How many s, p, d, f and g electrons does W¹²⁺ have?

The tungsten ion W¹²⁺ has 62 electrons and a fixed nucleus, with H = Σᵢ(−½∇ᵢ² − 74/rᵢ) + W (continuum, nonrelativistic, atomic units), where W sums 1/rᵢⱼ over 1891 pairs. Let n count the electrons with orbital angular momentum l. Bound ⟨n⟩ in an exact ground state, of energy E.

Bounds are rounded outwards (lower ones down, upper ones up). The gap and percentages come from the printed numbers.

The Hartree–Fock determinant [Kr] 4d¹⁰ 4f¹⁴ 5s² ¹S gives E ≤ −15243. So for any number t, a lower bound L on H + tn gives, in the ground state, t⟨n⟩ ≥ L − E ≥ L + 15243. Smearing the 62 electrons to Gaussians of width s lowers their repulsion, and their difference from a screening charge (charges q shaped like exp(−r²/a²)) has a positive Coulomb energy. Dropping that square gives Onsager's inequality W ≥ Σᵢu(rᵢ) − D, with u(r) = maxₛ[Σq erf(r/√(a² + s²))/r − 1/(√(2π)s)] and D = ΣΣqq′/√(π(a² + a′²)). That leaves independent electrons, whose lowest levels we add up. At t = 0, (q, a) = (1.9, 0.021), (6.4, 0.061), (17.6, 0.16), (35.5, 0.46) gives D ≤ 5555.90 (the unrounded sum of self-energies near 68.6, 268, 772, 1093 and cross terms near 213, 234, 165, 742, 552, 1448). At a few radii, with one term for each Gaussian and the smeared electron's self-energy last, adding the terms as rounded:

r | best s | u(r) | screened charge 74 − ru
0.01 | 0.014 | 81 + 114 + 123 + 87 − 28 = 377 | 70.2
0.03 | 0.019 | 55 + 105 + 122 + 87 − 21 = 348 | 63.6
0.1 | 0.040 | 19.0 + 60.6 + 107.2 + 85.4 − 10.0 = 262.2 | 47.8
0.3 | 0.093 | 6.3 + 21.3 + 57.4 + 75.0 − 4.3 = 155.7 | 27.3
1 | 0.34 | 1.90 + 6.40 + 17.60 + 35.02 − 1.17 = 59.75 | 14.3
3 | 1.3 | 0.63 + 2.13 + 5.86 + 11.81 − 0.31 = 20.12 | 13.6

Lower bounds on the filled levels of −½∇² − 74/r + u are 1s² −2375.88, 2s² −401.74, 2p⁶ −387.08, 3s² −99.39, 3p⁶ −92.27, 3d¹⁰ −78.63, 4s² −27.24, 4p⁶ −24.17, 4d¹⁰ −18.46, 4f¹⁴ −10.81, 5s² −10.46, so E ≥ −9972.78 − 5555.90 ≥ −15529. That gap, 286 or 1.9% of the upper bound's size, gets divided by t, so t can't be small, while a large t distorts the atom.

The term tn shifts every level of one l by t, so t > 0 bounds the count from below and t < 0 from above. Each time the screening is refitted and the levels are refilled. An l that the determinant leaves empty is only lowered. The table has the best t tried from a round series, and, if that gives information, a smaller and a larger one.

l | t | L | count
s | 150 | −14706 | ≥ 3.5
s | 300 | −14106 | ≥ 3.7
s | 700 | −13096 | ≥ 3.0
s | −15 | −15715 | ≤ 31.5
s | −30 | −16031 | ≤ 26.3
s | −70 | −17314 | ≤ 29.6
p | 50 | −14822 | ≥ 8.4
p | 100 | −14260 | ≥ 9.8
p | 200 | −13660 | ≥ 7.9
p | −15 | −15914 | ≤ 44.8
p | −30 | −16427 | ≤ 39.5
p | −70 | −18195 | ≤ 42.2
d | 30 | −15103 | ≥ 4.6
d | 70 | −14704 | ≥ 7.7
d | 150 | −14500 | ≥ 4.9
d | −15 | −15948 | ≤ 47.0
d | −30 | −16490 | ≤ 41.6
d | −70 | −18221 | ≤ 42.6
f | 2000 | −15458 | ≥ −0.2 (no information)
f | −15 | −15762 | ≤ 34.6
f | −30 | −16160 | ≤ 30.6
f | −70 | −17511 | ≤ 32.4
g | −15 | −15593 | ≤ 23.4
g | −30 | −15862 | ≤ 20.7
g | −70 | −17142 | ≤ 27.2

With the s levels raised by 300, (q, a) = (3.2, 0.027), (12.8, 0.096), (24.6, 0.29), (21, 0.62) gives D ≤ 5337.25 and, per electron, the lower bounds 1s² −2083.75, 2p⁶ −393.33, 2s² −107.78, 3p⁶ −96.88, 3d¹⁰ −83.48, 4p⁶ −26.52, 4d¹⁰ −20.76, 4f¹⁴ −13.06, 5p⁶ −9.96, so H + tn ≥ −8768.44 − 5337.25 ≥ −14106. Compared with t = 0, the filling has 6 more in 5p, with 2 fewer in 3s, 2 fewer in 4s and 2 fewer in 5s. Hence the s count is ≥ (−14106 + 15243)/300 ≥ 3.7.

With the p levels raised by 100, (q, a) = (2.6, 0.024), (11.8, 0.088), (25.9, 0.29), (21.6, 0.77) gives D ≤ 4907.28 and, per electron, the lower bounds 1s² −2398.54, 2s² −420.45, 2p⁶ −306.55, 3s² −112.91, 3d¹⁰ −93.51, 4s² −34.59, 4d¹⁰ −25.83, 4f¹⁴ −18.24, 5s² −12.75, 5d¹⁰ −9.27, 5f² −6.58, so H + tn ≥ −9352.40 − 4907.28 ≥ −14260. Compared with t = 0, the filling has 10 more in 5d and 2 more in 5f, with 6 fewer in 3p and 6 fewer in 4p. Hence the p count is ≥ (−14260 + 15243)/100 ≥ 9.8.

With the d levels lowered by 30, (q, a) = (3.8, 0.029), (15.7, 0.11), (21.6, 0.31), (20.1, 1) gives D ≤ 4814.78 and, per electron, the lower bounds 1s² −2391.04, 2s² −416.99, 2p⁶ −402.20, 3d¹⁰ −124.11, 3s² −114.92, 3p⁶ −107.78, 4d¹⁰ −60.12, 5d¹⁰ −41.84, 4s² −38.98, 6d¹⁰ −35.90, 4p² −35.86, so H + tn ≥ −11675.16 − 4814.78 ≥ −16490. Compared with t = 0, the filling has 10 more in 5d and 10 more in 6d, with 4 fewer in 4p, 14 fewer in 4f and 2 fewer in 5s. Hence the d count is ≤ (−16490 + 15243)/(−30) ≤ 41.6.

Taking the best rows, and that each count lies between 0 and 62:

l | determinant | certified
s | 2 + 2 + 2 + 2 + 2 | 3.7 to 26.3
p | 6 + 6 + 6 | 9.8 to 39.5
d | 10 + 10 | 7.7 to 41.6
f | 14 | 0.0 to 30.6
g | 0 | 0.0 to 20.7

The lower bounds account for 21.2 of the 62 electrons, or 34%. The table shows a positive mean count for s, p and d, and leaves that open for f and g.